Two electrons and a fixed charge of −0.5 in a trap, lowest ³Pᵉ state: a two-sided bound from Temple's inequality, and the terms that raise the lower bound

Electrons 1 and 2 move around a fixed centre of charge −0.5. Their distances from it are a and b, and from each other u, and ∇ acts on the coordinates of both. A harmonic trap of frequency 1.5 pulls both towards the centre. E is the lowest level with orbital angular momentum 1 and even parity. In atomic units
  H = −∇²/2 + V, with V = 1/(2a) + 1/(2b) + 1/u + 9a²/8 + 9b²/8.
The task is to bound E from both sides, without a basis set. Proved bounds are rounded outwards at each step, starting from unrounded values. The window and the final percentages come from the printed energies, and a number after “at most” is rounded up.

Use Hylleraas's coordinates s = a + b, t = a − b and u. Let p = ab, and let c = (a² + b² − u²)/(2ab) be the cosine of the angle at the centre. So V = 1/u + s/(2p) + 9s²/16 + 9t²/16, and the configurations are |t| ≤ u ≤ s. The Cartesian coordinates x₁, y₁, x₂, y₂ are measured from the centre. The lowest state with angular momentum 0 about the z axis is unique and has no nodes beyond those that its symmetry forces, so it is χ times a function of s, t and u that is even in t, where χ = x₁y₂ − y₁x₂. As ∇²χ = 0, ∇²(χf) = χΔf, where Δf = ∇²f + 2∇χ·∇f/χ. Then
  |∇s|² = 2, |∇t|² = 2, |∇u|² = 2, ∇s·∇t = 0, ∇s·∇u = s(1 − c)/u, ∇t·∇u = t(1 + c)/u, Δs = 4s/p, Δt = −4t/p, Δu = 8/u.

Let E₁ be the next level among states of this form, or the start of their continuum if there is none. On these states (H − E)(H − E₁) ≥ 0, as no level lies between. For a trial state with mean ⟨H⟩ < E₁ and variance σ² = ⟨H²⟩ − ⟨H⟩², that gives
  ⟨H⟩ − σ²/(E₁ − ⟨H⟩) ≤ E ≤ ⟨H⟩ (Temple's inequality).
E₁ may be replaced by a proved lower bound that is still above ⟨H⟩, but not by a variational estimate, which is too high. So first bound E₁ from below.

Leaving out the nonnegative terms 1/(2a) + 1/(2b) + 1/u can only lower each level. What is left is K = −∇²/2 + 9a²/8 + 9b²/8. This is an oscillator of frequency 1.5 in six dimensions, in which the two lowest states of this symmetry have 2 and 4 quanta. This proves E₁ ≥ 10.5.

So use E₁ ≥ 10.5. Now take ψ = χP exp(−S). For any function g,
  H(χg exp(−S)) = χ(Wg + ∇S·∇g − Δg/2) exp(−S), with W = V + ΔS/2 − |∇S|²/2.
The variance is the mean square of Hψ/ψ − ⟨H⟩, the deviation of the local energy. Each round shows how much of it lies in a few regions, but chooses its term by scanning a fixed list of 31 terms for P and 4 for S. A constant in a denominator is tried at two values, and the better is used. Terms are ranked by the lower bound that they give. The best term, one of the next four, the one with the lowest ⟨H⟩ and a few drawn at random are shortlisted and optimized more thoroughly, and the best of them is kept. A large variational calculation, which is no part of the proof, is done first to set the regions and the constants, to measure gains and to judge when to stop.
The tables below are only computed. Those of the shortlists use unrounded values, and leave out near-ties with the best. For each state that is kept, P is optimized again after S is rounded, and ⟨H⟩ and σ² are enclosed by quadrature with rigorous error bounds.

Start with S = 0.34(s² + t²) and P = 1.
Then ⟨H⟩ ≈ 9.03362 and σ² ≤ 0.0910. Temple's correction is at most 0.0910/1.46 ≤ 0.0624, which proves 8.9712 ≤ E ≤ 9.0337.

Round 1. Of six regions, which may overlap, those with the most variance are:
  region | probability | share of σ² | mean deviation there
  u < 1 | 7% | 47% | 0.63
  s < 2 | 16% | 46% | 0.27
  c > 0.6 | 10% | 38% | 0.43
With S = α(s² + t²), some shortlisted terms for P have these values of ∇S·∇g − Δg/2:
  g = su: s(c − 5)/u − 2su/p + 2αs³(1 − c)/u + 2αst²(1 + c)/u + 4αsu
  g = u: −4/u + 2αs²(1 − c)/u + 2αt²(1 + c)/u
  g = t²u/s²: −4t²(1 + c)/(s²u) − 2u/s² − 6t²u/s⁴ + 8t²u/(s²p) + 2αt⁴(1 + c)/(s²u) + 2αt²(1 − c)/u
  g = u³: −18u + 6αs²u(1 − c) + 6αt²u(1 + c)
  g = s: 4αs − 2s/p
With all the parameters optimized again for each shortlisted term:
  term | its coefficient | ⟨H⟩ | σ² | lower bound
  su in P | 0.13 | 9.02339 | 0.0238 | 9.0073
  u in P | 0.24 | 9.02208 | 0.0297 | 9.0020
  t²u/s² in P | −0.082 | 9.03285 | 0.0785 | 8.9793
  u³ in P | no gain (meaning under about 1% of what is left to gain)
  u/(3 + u) in P | 1.2 | 9.02168 | 0.0300 | 9.0014
  s in P | 0.38 | 9.02767 | 0.0439 | 8.9978
Keep su in P, although u/(3 + u) in P gives a lower ⟨H⟩. Rounded, S = 0.39(s² + t²) and P = 1 + 0.13su.
Then ⟨H⟩ ≈ 9.02312 and σ² ≤ 0.0235. Temple's correction is at most 0.0235/1.47 ≤ 0.0160, which proves 9.0071 ≤ E ≤ 9.0232.

Round 2. Of six regions, which may overlap, those with the most variance are:
  region | probability | share of σ² | mean deviation there
  u < 1 | 5% | 44% | 0.01
  s < 2 | 15% | 34% | 0.08
  c > 0.6 | 7% | 42% | −0.20
With S = α(s² + t²), some shortlisted terms for P have these values of ∇S·∇g − Δg/2:
  g = 1/(5 + s): 2s/(p(5 + s)²) − 4αs/(5 + s)² − 2/(5 + s)³
  g = st²: −2s + 2st²/p + 12αst²
  g = s²: −2 − 4s²/p + 8αs²
With all the parameters optimized again for each shortlisted term:
  term | its coefficient | ⟨H⟩ | σ² | lower bound
  1/(5 + s) in P | −3.3 | 9.019078 | 0.00544 | 9.01541
  st² in P | −0.0075 | 9.023129 | 0.0226 | 9.0078
  1/(3 + 0.5s + 0.5t) + 1/(3 + 0.5s − 0.5t) in P | −0.94 | 9.019249 | 0.00637 | 9.01495
  t²u/s² in P | −0.043 | 9.022832 | 0.0216 | 9.00819
  s² in P | 0.053 | 9.019339 | 0.00821 | 9.01379
Keep 1/(5 + s) in P. Rounded, S = 0.39(s² + t²) and P = 1 + 0.046su − 3.3/(5 + s).
Then ⟨H⟩ ≈ 9.019093 and σ² ≤ 0.00547. Temple's correction is at most 0.00547/1.48 ≤ 0.00370, which proves 9.01539 ≤ E ≤ 9.01910.

Round 3. Of six regions, which may overlap, those with the most variance are:
  region | probability | share of σ² | mean deviation there
  u < 1 | 6% | 37% | 0.07
  s < 2 | 15% | 42% | −0.02
  c > 0.6 | 8% | 48% | −0.01
With S = α(s² + t²), some shortlisted terms for P have these values of ∇S·∇g − Δg/2:
  g = su²: 2s(c − 6) − 2su²/p + 4αs³(1 − c) + 4αst²(1 + c) + 4αsu²
  g = s³: −6s − 6s³/p + 12αs³
  g = st²u: −st²(7 + c)/u − 2su + 2st²u/p + 2αs³t²(1 − c)/u + 2αst⁴(1 + c)/u + 12αst²u
With all the parameters optimized again for each shortlisted term:
  term | its coefficient | ⟨H⟩ | σ² | lower bound
  su² in P | −0.0065 | 9.018462 | 0.00283 | 9.01656
  u/(3 + u) in P | 0.23 | 9.018414 | 0.00176 | 9.01723
  s³ in P | 0.0017 | 9.018929 | 0.00485 | 9.01565
  u³ in P | −0.0040 | 9.018526 | 0.00340 | 9.01623
  st²u in P | no gain
Keep u/(3 + u) in P. Rounded, S = 0.38(s² + t²) and P = 1 + 0.025su − 3.5/(5 + s) + 0.24u/(3 + u).
Then ⟨H⟩ ≈ 9.018404 and σ² ≤ 0.00176. Temple's correction is at most 0.00176/1.48 ≤ 0.00119, which proves 9.01721 ≤ E ≤ 9.01841.

Round 4. Of six regions, which may overlap, those with the most variance are:
  region | probability | share of σ² | mean deviation there
  min(a, b) < 0.6 | 6% | 50% | 0.04
  s < 2 | 15% | 38% | −0.013
  max(a, b) > 2 | 10% | 22% | 0.018
With S = α(s² + t²), some shortlisted terms for P have these values of ∇S·∇g − Δg/2:
  g = t⁶: −30t⁴ + 12t⁶/p + 24αt⁶
  g = t²: −2 + 4t²/p + 8αt²
With all the parameters optimized again for each shortlisted term:
  term | its coefficient | ⟨H⟩ | σ² | lower bound
  t⁶ in P | −0.00024 | 9.0183799 | 0.00156 | 9.017328
  1/(3 + 0.5s + 0.5t) + 1/(3 + 0.5s − 0.5t) in P | −1.3 | 9.0182041 | 3.32×10⁻⁴ | 9.017980
  t² in P | −0.012 | 9.0182109 | 3.84×10⁻⁴ | 9.017952
Keep 1/(3 + 0.5s + 0.5t) + 1/(3 + 0.5s − 0.5t) in P. Rounded, S = 0.376(s² + t²) and P = 1 + 0.0185su + 0.9/(5 + s) + 0.31u/(3 + u) − 1.3(1/(3 + 0.5s + 0.5t) + 1/(3 + 0.5s − 0.5t)).
Then ⟨H⟩ ≈ 9.0182036 and σ² ≤ 3.38×10⁻⁴. Temple's correction is at most 3.38×10⁻⁴/1.48 ≤ 2.29×10⁻⁴, which proves 9.017974 ≤ E ≤ 9.018204.

Round 5. Of six regions, which may overlap, those with the most variance are:
  region | probability | share of σ² | mean deviation there
  u < 1 | 6% | 39% | 0.003
  s < 2 | 15% | 38% | 0.003
  c > 0.6 | 8% | 34% | −0.003
With S = α(s² + t²), some shortlisted terms for P have these values of ∇S·∇g − Δg/2:
  g = u⁴: −28u² + 8αs²u²(1 − c) + 8αt²u²(1 + c)
  g = t⁴: −12t² + 8t⁴/p + 16αt⁴
  g = st⁴: −12st² + 6st⁴/p + 20αst⁴
With all the parameters optimized again for each shortlisted term:
  term | its coefficient | ⟨H⟩ | σ² | lower bound
  u in P | 0.037 | 9.0181952 | 1.94×10⁻⁴ | 9.018064
  s² in P | 0.0093 | 9.0181831 | 1.51×10⁻⁴ | 9.018081
  u⁴ in P | −0.00016 | 9.0182020 | 2.82×10⁻⁴ | 9.018012
  t⁴ in P | no gain
  s in P | 0.15 | 9.0181854 | 1.63×10⁻⁴ | 9.018075
  st⁴ in P | −0.000094 | 9.0182030 | 3.24×10⁻⁴ | 9.017984
Keep s² in P. Rounded, S = 0.382(s² + t²) and P = 1 + 0.0225su + 0.03/(5 + s) + 0.36u/(3 + u) − 0.94(1/(3 + 0.5s + 0.5t) + 1/(3 + 0.5s − 0.5t)) + 0.009s².
Then ⟨H⟩ ≈ 9.0181837 and σ² ≤ 1.54×10⁻⁴. Temple's correction is at most 1.54×10⁻⁴/1.48 ≤ 1.05×10⁻⁴, which proves 9.018078 ≤ E ≤ 9.018184.
In one more round, the computed lower bound comes within the search's tolerance of the large calculation's E, and the search stops without proving it.

The window is 1.1×10⁻⁴ wide. The large variational calculation gives E ≈ 9.018166 and E₁ ≤ 11.85 (computed). So 83% of the window lies below E, and a better bound on E₁ could cut Temple's correction by at most 48%.